Two-sided bounds on the π ionization energies of 1-methylimidazole

1-Methylimidazole, C₄H₆N₂, has the SMILES Cn1ccnc1, whose order numbers its heavy atoms. Its heavy atoms are held planar, with these (x, y, z) in Å and their images under x → −x: C1 (0, 0.21, 1.68), N2 (0, 0.10, 0.23), C3 (0, −1.06, −0.52), C4 (0, −0.66, −1.83), N5 (0, 0.72, −1.92), C6 (0, 1.14, −0.67), H on C1 (−0.89, 0.74, 2.03), H on C1 (0, −0.79, 2.11). The other hydrogens lie on the outer bisectors, with C–H = 1.09 Å. π means odd in x. Ĥ is the Coulomb Hamiltonian of 8 π electrons (36 more are frozen) in 7 orbitals: π₁² π₂² π₃² π₄² of Hartree–Fock (RHF) in cc-pVDZ, and the 3 virtual π combinations closest to the STO-3G space. Its rounded integrals define a finite-basis problem, not the continuum one. Energies are in eV, with totals counted from E(RHF) = −263.864 Eh. The Fock levels are π₁ −17.54 (33% on C1), π₂ −14.83 (20% on H), π₃ −10.23 (40% on N5), π₄ −8.45 (36% on C3), π₅ 7.50 (39% on C6), π₆ 9.46 (42% on C4) and π₇ 16.92 (50% on H). Percentages are uncertified weights of orbitals on atoms (all H together) and, below, of vectors in excitations i → a of the RHF determinant (only the largest are listed).

ψ is the lowest of 490 ¹A′ states (in Cs). Bound the vertical ionization energies I₁ ≤ I₂ ≤ …, counted within each symmetry, to ²A″ states of C₄H₆N₂⁺ in the same orbitals, with trial spaces of up to n + 1 holes and n particles (1h, 2h1p, …) and sharp floors under higher levels. Bounds are rounded outwards. Widths are taken from the printed bounds; other table entries, intermediate steps and diagnostics use unrounded values.

As exceptions, the intervals for I + ε and comparisons between bounds come from the printed numbers. In the tables, the Ritz value θ₁ is an upper bound, and so is rounded up.

A converged Temple bound fixes ψ's energy at −1.6054. Counted from there, Ritz values θ_j are upper bounds on I_j. Let W be the Gram matrix of their residuals, with W₁₁ = σ₁². Let β_m be level m + 1, rounded down after an untimed diagonalization and proved by a Cholesky factorization, so that I_(m+1) ≥ β_m. If θ_m < β_m, the eigenvalues of the m×m matrix θ_j δ_jk − W_jk/√((β_m − θ_j)(β_m − θ_k)) are lower bounds on I₁ to I_m (Lehmann; Temple for m = 1).

²A″ has 784 states, beginning with 90% π₄ hole, 86% π₃ hole, 60% π₂ hole and 54% π₄² → π₅, and β₁ = 9.50, β₂ = 13.27 and β₃ = 16.07. The bare π₄ hole has θ = 8.452 + 1.605, and 21% of its variance is from 2h1p terms; its largest part is 9.8% π₁ π₂ π₄ → π₇². At 3h2p, θ₁ = 8.500, θ₂ = 9.634, W₁₁ = 3.521, W₂₂ = 5.417 and |W₁₂| = 0.1028. Temple gives I₁ ≥ 8.500 − 3.521/(9.50 − 8.500) ≈ 4.97. For m = 2 the diagonal is 8.500 − 3.521/4.770 = 7.76 and 9.634 − 5.417/3.636 = 8.14, and the coupling 0.1028/√(4.770×3.636) = 0.0247, so I₁ ≥ 7.76 and I₂ ≥ 8.14.
space | size | ms | θ₁ | σ₁ | I₁ ≥ (m = 1) | I₁ ≥ (m = 2) | I₁ ≥ (m = 3) | I₂ without β₁ | I₃ without β₂
1h | 4 | 2 | 10.06 | 6.09 | – | −21.79 | – | [−1.46, 11.84] | ≤ 16.44
2h1p | 52 | 1 | 9.52 | 5.60 | – | −3.19 | −12.13 | [4.27, 10.83] | [4.78, 14.84]
3h2p | 244 | 4 | 8.50 | 1.88 | 4.97 | 7.76 | 8.02 | [8.78, 9.64] | [10.61, 13.47]
4h3p | 540 | 19 | 8.44 | 1.13 | 7.23 | 8.17 | 8.26 | [9.24, 9.54] | [12.44, 13.33]
5h4p | 732 | 44 | 8.4156 | 0.234 | 8.3650 | 8.4042 | 8.4084 | [9.490, 9.505] | [13.242, 13.277]
6h5p | 780 | 52 | 8.4150 | 0.0856 | 8.4082 | 8.4134 | 8.4140 | [9.5013, 9.5039] | [13.2679, 13.2760]
At 3h2p, m = 3 is 7.4 times as tight as Temple.

The best bounds, including those from β, compare with Koopmans' theorem (ε is the Fock level, as rounded) as follows, for the distinct tabulated levels enclosed to within 2 eV:
state | largest part | I | width/I | Koopmans' −ε | I + ε
1 ²A″ | 90% π₄ hole | [8.4140, 8.4150] | 0.012% | 8.45 | [−0.0360, −0.0350]
2 ²A″ | 86% π₃ hole | [9.5013, 9.5039] | 0.027% | 10.23 | [−0.7287, −0.7261]
3 ²A″ | 60% π₂ hole | [13.27, 13.2760] | 0.045% | 14.83 | [−1.5600, −1.5540]